A one-dimensional cluster A₂BC with contact forces

The real line holds two bosons A of mass 2, one particle B of mass 1 and one particle C of mass 5. H = Σpᵢ²/2mᵢ + Σgᵢⱼδ(xᵢ − xⱼ) over six pairs (ħ = 1), where g(AA) = 2, g(AB) = 1, g(AC) = −2 and g(BC) = −2. Is A₂BC stable, and where is the bottom E of its spectrum?

Decimal bounds are rounded outwards (lower ones down, upper ones up). Percentages come from the printed bounds.

A pair of reduced mass μ has the cusp exp(−κ|x|), with κ = −μg: κ(AA) = −2 × 1 = −2, κ(AB) = −1 × 2/3 = −2/3, κ(AC) = 2 × 10/7 = 20/7 and κ(BC) = 2 × 5/6 = 5/3. So AC is bound at −½ × 20/7 × 2 = −20/7 and BC is bound at −½ × 5/3 × 2 = −5/3.

Hall–Post: the internal kinetic energy is the sum of the pairs' relative ones with weights (mᵢ + mⱼ)/10, and each weight divides that pair's energy. Dropping the AA and AB repulsion leaves E ≥ −2 × (20/7)/(7/10) − (5/3)/(3/5) = −4825/441 ≥ −10.9411.

Barta: E is at least the least Hψ/ψ of any positive ψ. The product ψ of the six cusps cancels every δ, and decays in each gap at the rate a = Σκ of the pairs spanning it. With vᵢ = −∂ᵢ ln ψ/mᵢ, the six orderings up to reflection have
ordering | a | v | Hψ/ψ = −Σ½mv² | probability
AABC | 4/21, 92/21, 155/21 | −2/21, −44/21, −3, 31/21 | −4/441 − 1936/441 − 9/2 − 4805/882 = −703/49 | 0.0059
AACB | 4/21, 92/21, 1/3 | −2/21, −44/21, 17/21, 1/3 | −4/441 − 1936/441 − 1445/882 − 1/18 = −2687/441 | 0.1299
ABAC | 4/21, 13/7, 155/21 | −2/21, −5/3, −58/21, 31/21 | −4/441 − 25/18 − 3364/441 − 4805/882 = −6383/441 | 0.0138
ABCA | 4/21, 13/7, 4/21 | −2/21, −5/3, 1/3, 2/21 | −4/441 − 25/18 − 5/18 − 4/441 = −743/441 | 0.5361
ACAB | 4/21, 13/7, 1/3 | −2/21, −1/3, 16/21, 1/3 | −4/441 − 5/18 − 256/441 − 1/18 = −407/441 | 0.3064
BAAC | 1/3, 13/7, 155/21 | −1/3, −16/21, −58/21, 31/21 | −1/18 − 256/441 − 3364/441 − 4805/882 = −6047/441 | 0.0079
The least value, in ABAC, proves E ≥ −6383/441 ≥ −14.4740. The probabilities go as 1/Πa, and averaging with their unrounded values gives E ≤ −2.3701.

The v need not be a gradient. Squaring ∂ᵢ + mᵢvᵢ proves E ≥ −max Σ½mv² whenever the separation speeds of two neighbours, before and after their exchange, add up to at least −2g: −4 for AA, −2 for AB, 4 for AC and 4 for BC. The optimum rounds to this, with v reversed and negated in mirror images.
ordering | v | Σ½mv²
AABC | 0, −0.78, −2.37, 0.78 | 4.93785
AACB | 0, −1.87, 0.48, 1.33 | 4.95735
ABAC | 0, −1.16, −1.57, 0.85 | 4.94395
ABCA | −0.66, −1.98, 0.02, 1.6 | 4.9568
ACAB | −1.52, −0.15, 1.5, 0.82 | 4.95285
BAAC | 0, 0, −1.88, 0.75 | 4.94065
In AACB, for instance, AA has 2 × (−1.87) = −3.74, AC has 2.35 + 1.65 = 4 with ACAB and CB has 0.85 + 3.15 = 4 with AABC. Hence E ≥ −4.95735.

For an upper bound, let the rate in a gap depend freely on the two groups that it separates: a = 1.4 for A–ABC, 0.75 for B–A₂C, 6.1 for C–A₂B, 4.4 for A₂–BC and 2.9 for AB–AC.
ordering | probability | v | Σ½mv² | contacts Σga
AABC | 0.0308 | −0.7, −1.5, −1.7, 1.22 | 7.906 | 2.8 + 4.4 − 12.2 = −5
AACB | 0.2508 | −0.7, −1.5, 0.73, 0.75 | 4.354 | 2.8 − 8.8 − 1.5 = −7.5
ABAC | 0.0468 | −0.7, −1.5, −1.6, 1.22 | 7.896 | 1.4 + 2.9 − 12.2 = −7.9
ABCA | 0.2038 | −0.7, −1.5, 0.3, 0.7 | 2.330 | 1.4 − 5.8 − 2.8 = −7.2
ACAB | 0.3805 | −0.7, −0.3, 1.075, 0.75 | 2.152 | −2.8 − 5.8 + 0.75 = −7.85
BAAC | 0.0873 | −0.75, −1.075, −1.6, 1.22 | 7.718 | 0.75 + 5.8 − 12.2 = −5.65
The unrounded entries give E ≤ −3.6796, and sums of 3, 8 and 24 such functions, with identical particles told apart and then symmetrized, give −3.8947, −3.9713 and −4.0175 (1.3 s).

Against E ≤ −4.0175, relative gaps are 172% for Hall–Post, 260% for Barta and 23% for the unrounded v, whose bound is −4.9500 (20 ms). Dropping the AA repulsion lowers that to −6.142. Dropping the AB repulsion lowers that to −6.056.

The same bound on the fragments gives thresholds of at least −4.4777 for B + A₂C, at least −3.7588 for A + ABC, −20/7 for AB + AC, −5/3 for A₂ + BC and 0 for C + A₂B. The upper bound is not below the value for B + A₂C, so stability is left open.